Ground-state bootstrap of an anharmonic well in a magnetic field

A spinless particle of unit mass and charge moves in ℝ³, with ħ = 1, in a uniform field B = 2 along z. H = ½(p − A)² + V, with A = ½B(−y, x, 0) and
  V = −0.5(x² + y² + z²) + 0.25(x² + y² + z²)² + xyz.
Bound the ground energy E₀ on both sides.

Bounds, including those on V and trial energies, are rounded outwards (lower ones down, upper ones up). Widths, growth factors and percentages come from the printed numbers, and keep two significant digits.

Expanded,
  H = 0.5p_x² + 0.5p_y² + 0.5p_z² − xp_y + yp_x + 0.25x⁴ + 0.5x²y² + 0.5x²z² + 0.25y⁴ + 0.5y²z² + 0.25z⁴ + xyz − 0.5z².
Means are averaged over the symmetries (x, y) → (−x, −y); (y, z) → (−y, −z) with complex conjugation; (x, y, z) → (y, −x, −z). The equations of motion are
  i[H, x] = p_x + y
  i[H, y] = p_y − x
  i[H, z] = p_z
  i[H, p_x] = p_y − x³ − xy² − xz² − yz
  i[H, p_y] = −p_x − x²y − y³ − yz² − xz
  i[H, p_z] = −x²z − y²z − z³ − xy + z
and stationarity gives
  O = xp_x: ⟨p_x²⟩ + ⟨xp_y⟩ + ⟨yp_x⟩ − ⟨x⁴⟩ − ⟨x²y²⟩ − ⟨x²z²⟩ − ⟨xyz⟩ = 0
  O = yp_y: ⟨p_y²⟩ − ⟨xp_y⟩ − ⟨yp_x⟩ − ⟨x²y²⟩ − ⟨y⁴⟩ − ⟨y²z²⟩ − ⟨xyz⟩ = 0
  O = zp_z: ⟨p_z²⟩ − ⟨x²z²⟩ − ⟨y²z²⟩ − ⟨z⁴⟩ − ⟨xyz⟩ + ⟨z²⟩ = 0
No operator lowers the ground energy, so ⟨O†[H, O]⟩ ≥ 0:
  O = x − iy: −⟨xp_y⟩ + ⟨yp_x⟩ + ⟨x²⟩ + ⟨y²⟩ + 1 ≥ 0
  O = p_x + ip_y: −⟨p_x²⟩ − ⟨p_y²⟩ + ⟨x³p_y⟩ − ⟨x²yp_x⟩ + ⟨xy²p_y⟩ + ⟨xz²p_y⟩ − ⟨y³p_x⟩ − ⟨yz²p_x⟩ − ⟨xzp_x⟩ + ⟨yzp_y⟩ + 2⟨x²⟩ + 2⟨y²⟩ + ⟨z²⟩ ≥ 0
  O = p_x − ip_y: ⟨p_x²⟩ + ⟨p_y²⟩ − ⟨x³p_y⟩ + ⟨x²yp_x⟩ − ⟨xy²p_y⟩ − ⟨xz²p_y⟩ + ⟨y³p_x⟩ + ⟨yz²p_x⟩ + ⟨xzp_x⟩ − ⟨yzp_y⟩ + 2⟨x²⟩ + 2⟨y²⟩ + ⟨z²⟩ ≥ 0
  O = p_x − ix: −⟨p_x²⟩ + ⟨xp_y⟩ − ⟨yp_x⟩ − ⟨x⁴⟩ − ⟨x²y²⟩ − ⟨x²z²⟩ − ⟨xyz⟩ + 1.5⟨x²⟩ + 0.5⟨y²⟩ + 0.5⟨z²⟩ + 0.5 ≥ 0
  O = p_z − iz: −⟨p_z²⟩ − ⟨x²z²⟩ − ⟨y²z²⟩ − ⟨z⁴⟩ − ⟨xyz⟩ + 0.5⟨x²⟩ + 0.5⟨y²⟩ + 2.5⟨z²⟩ ≥ 0
Products of x and p are Weyl-ordered.

The lowest Landau level and V ≥ −0.555, which a sum of squares proves, give E₀ ≥ 0.445. With mixed moments, H equals 0.86 + Σ v†Gv, where the positive pivots of G's Gaussian elimination show that it is a sum of squares:
  v = (y² + z², x², 1), G = [0.25, 0.153, −0.416; 0.153, 0.25, −0.3325; −0.416, −0.3325, 0.759], pivots ≈ 0.25, 0.16, 0.028
    v†Gv = 0.25x⁴ + 0.306x²y² + 0.306x²z² + 0.25y⁴ + 0.5y²z² + 0.25z⁴ − 0.665x² − 0.832y² − 0.832z² + 0.759
  v = (p_z, ixy, iz), G = [0.5, −0.306, −0.405; −0.306, 0.194, 0.25; −0.405, 0.25, 0.332], pivots ≈ 0.50, 0.0067, 0.0033
    v†Gv = 0.5p_z² + 0.194x²y² + 0.5xyz + 0.332z² − 0.405
  v = (p_y, ip_x, ixz, iy, x), G = [0.5, −0.411, −0.174, −0.641, −0.5; −0.411, 0.5, 0, 0.5, 0.573; −0.174, 0, 0.194, 0.25, 0.032; −0.641, 0.5, 0.25, 0.832, 0.615; −0.5, 0.573, 0.032, 0.615, 0.665], pivots ≈ 0.50, 0.16, 0.0073, 0.0044, 0.0030
    v†Gv = 0.5p_x² + 0.5p_y² − xp_y + yp_x + 0.194x²z² + 0.5xyz + 0.665x² + 0.832y² − 1.214
So E₀ ≥ 0.86.

By themselves, squares O†O with O above weight 2 add nothing, since their leading terms can't cancel. They count in the rows that impose both ⟨O†O⟩ ≥ 0 and ⟨O†[H, O]⟩ ≥ 0. The weights are 1 for x, y and z and 2 for each momentum. The table has the least and greatest ⟨H⟩ that the constraints allow, for all O up to a weight, from exactly checked semidefinite duals. The width between them is relative to E₀ − min V ≈ 1.83.

constraints | free moments | lower | upper | width | seconds
squares only | 12 | 0.92 | none | — | 0.03
both, weight 2 | 12 | 0.92 | 1.61 | 0.38 | 0.06
both, weight 3 | 32 | 1.261 | 1.38 | 0.065 | 0.2
both, weight 4 | 68 | 1.272480 | 1.2740 | 8.3×10⁻⁴ | 2
both, weight 5 | 135 | 1.27255328 | 1.2725572 | 2.1×10⁻⁶ | 18

A trial state with 24 oscillator states a mode gives E₀ ≤ 1.27255345. With constraints left out at weight 4, each bound's distance from the opposite end of the best interval, [1.27255328, 1.27255345], grows by the factor in brackets:

restriction | lower | upper
momenta appear in no product | 1.222 (×690) | 1.61 (×230)
no product of two momenta | 1.27176 (×11) | 1.2764 (×2.7)
no O above weight 2 mixes variables | 1.218 (×740) | 1.48 (×140)
⟨O†[H, O]⟩ ≥ 0 only to weight 3, stationarity kept | 1.261 (×160) | 1.38 (×74)
⟨O†O⟩ only to weight 3 | 1.2690 (×48) | 1.325 (×36)

With ⟨H⟩ at most the trial state's energy, the constraints bound other means, beside uncertified values.

mean of | certified at weight 4 | an optimum with squares only
L = xp_y − yp_x | [0.01174, 0.01238] | 0.20
x² + y² | [0.75908, 0.75973] | 1.02
(x² + y²)² | [1.0837, 1.0849] | 1.04

The trial states (x + iy)ᵐ exp(−(x² + y²)/4v − z²/1.8) have energies
  m = 0: 0.25/v + 2947/14400 + 0.45v + 2v² ≤ 1.321 at v = 0.36
  m = 1: 0.5/v − 11453/14400 + 0.9v + 6v² ≤ 1.670 at v = 0.32
At B = 0, weight 4 and a trial state put the ground energy in [0.84947, 0.84959], so the diamagnetic shift is in [0.422963, 0.423084]. Keeping the zero-field state adds B²⟨x² + y²⟩/8 ≈ 0.4900, which is 16% above the shift's upper bound. In other fields, at weight 4:

B | E₀ | ⟨xp_y − yp_x⟩
1 | [0.9658, 0.9685] | [0.0061, 0.0084]
3 | [1.6876, 1.6890] | [0.0142, 0.0168]
4 | [2.1518, 2.1535] | [0.0155, 0.0207]